Ising tree of five spins with a uniform cavity mode

With Pauli matrices X, Y, Z, and no cut-off on the quanta, whose energy is the unit,
H = h + a†a + gV(a + a†), g = 0.4,
h = 0.5(X₁ + X₂ + X₃ + X₄ + X₅) + 0.5(Z₁Z₂ + Z₂Z₃ + Z₃Z₄ + Z₃Z₅),
V = X₁ + X₂ + X₃ + X₄ + X₅.
Enclose the lowest energy E.

Bounds are rounded outwards (lower ones down, upper ones up). Gaps come from the printed numbers.

h has the lowest level −3.024. With |A|² = A†A, dropping |a + gV|² leaves h − 0.16V² ≥ −6.674, where
V² = 5 + 2(X₁X₂ + X₁X₃ + X₁X₄ + X₁X₅ + X₂X₃ + X₂X₄ + X₂X₅ + X₃X₄ + X₃X₅ + X₄X₅).
The bound ignores the commutators
C = [h, V] = i(Y₁Z₂ + Z₁Y₂ + Y₂Z₃ + Z₂Y₃ + Y₃Z₄ + Z₃Y₄ + Y₃Z₅ + Z₃Y₅),
D = [V, C] = 4(Y₁Y₂ − Z₁Z₂ + Y₂Y₃ − Z₂Z₃ + Y₃Y₄ − Z₃Z₄ + Y₃Y₅ − Z₃Z₅),
C†C = 8 + 2(X₁X₂ + Y₁Y₃ + Z₁Z₃ + X₂X₃ + Y₂Y₄ + Z₂Z₄ + Y₂Y₅ + Z₂Z₅ + X₃X₄ + X₃X₅ + Y₄Y₅ + Z₄Z₅) + 2(Y₁Z₂Y₃Z₄ + Y₁Z₂Z₃Y₄ + Z₁Y₂Y₃Z₄ + Z₁Y₂Z₃Y₄ + Y₁Z₂Y₃Z₅ + Y₁Z₂Z₃Y₅ + Z₁Y₂Y₃Z₅ + Z₁Y₂Z₃Y₅).

Eigenstates have ⟨[H, Va]⟩ = ⟨(C − V)a − gV²⟩ = 0. Adding cg times this and its adjoint turns the square into |a + g(1 − c)V − gcC|², and leaves h − g²[(1 + c²)V² − c(1 − c)D + c²C†C]. Its lowest level, a lower bound on E for any c, is at least −6.660 at c = 0.02, −6.655 at 0.03, −6.651 at 0.05, −6.669 at 0.1 and −6.726 at 0.15 (near the best of eleven values tried, 10 ms in all). For c = 0.05 the operator is
h − 0.1604V² + 0.0076D − 0.0004C†C = −0.8052 + 0.5(X₁ + X₂ + X₃ + X₄ + X₅) − 0.3216(X₁X₂ + X₂X₃ + X₃X₄ + X₃X₅) + 0.0304(Y₁Y₂ + Y₂Y₃ + Y₃Y₄ + Y₃Y₅) + 0.4696(Z₁Z₂ + Z₂Z₃ + Z₃Z₄ + Z₃Z₅) − 0.3208(X₁X₃ + X₁X₄ + X₁X₅ + X₂X₄ + X₂X₅ + X₄X₅) − 0.0008(Y₁Y₃ + Z₁Z₃ + Y₂Y₄ + Z₂Z₄ + Y₂Y₅ + Z₂Z₅ + Y₄Y₅ + Z₄Z₅) − 0.0008(Y₁Z₂Y₃Z₄ + Y₁Z₂Z₃Y₄ + Z₁Y₂Y₃Z₄ + Z₁Y₂Z₃Y₄ + Y₁Z₂Y₃Z₅ + Y₁Z₂Z₃Y₅ + Z₁Y₂Y₃Z₅ + Z₁Y₂Z₃Y₅).

The adiabatic bound works with the coordinate q = (a + a†)/2 instead. The zero-point energy of an oscillator of frequency κ gives a†a ≥ (1 − κ²)q² − (1 − κ)/2, and what is left can be minimized at each q. The lowest level of h + 0.8qV is concave in q, so it lies above its chords, and its slope is at most 4 in size. At q = −2.4, −2, …, 2.4 it is at least −7.278, −5.731, −4.229, −2.872, −2.076, −2.127, −3.024, −4.412, −5.922, −7.473, −9.042, −10.62, −12.204. With κ = 0.05 the worst piece is −2.73 − 3.945q + 0.9975q² − 0.475, at q ≈ 1.977, so E ≥ −7.106. A finer and wider grid gives −7.105 at κ = 0.05, and a coherent state at q = 2 gives E ≤ −6.619.

Ritz gives −4.351 with 1 quantum, −5.161 with 2, −6.035 with 4, −6.568 with 8 and −6.6244678 with 16. From below, E ≥ x if every 32×32 pivot Fₙ = h + n − x − (n + 1)g²VFₙ₊₁⁻¹V is positive, where a completed square shows Fₙ ≥ n/2 for large n. With that and Ritz at 35 quanta, E is in [−6.6244769, −6.6244768] (60 ms). Relative to the shift from h's level (≈ 3.60) the gaps are 1.4% (square), 0.74% (commutator) and 13% (adiabatic).

uncertified means | h | V² | D | C†C
lowest level at c = 0 | −2.79 | 24.27 | 5.46 | 15.82
at c = 0.05 | −2.76 | 24.43 | 4.82 | 15.88
Ritz state, with ⟨a†a⟩ ≈ 3.9 | −2.72 | 24.61 | 3.95 | 16.00

As g varies, with the lower bounds on the left:
g | square | commutator (c) | adiabatic (κ) | E | coherent state
0.1 | −3.217 | −3.209 (0.15) | −3.491 (0.6) | [−3.198, −3.197] | −3.188
0.2 | −3.850 | −3.829 (0.1) | −4.221 (0.25) | [−3.802, −3.801] | −3.787
0.3 | −4.996 | −4.974 (0.05) | −5.404 (0.1) | [−4.941, −4.940] | −4.931
0.4 | −6.674 | −6.651 (0.05) | −7.105 (0.05) | [−6.625, −6.624] | −6.619
0.6 | −11.595 | −11.579 (0.03) | −12.059 (0.05) | [−11.563, −11.562] | −11.561
0.8 | −18.558 | −18.548 (0.02) | −19.037 (0) | [−18.537, −18.536] | −18.536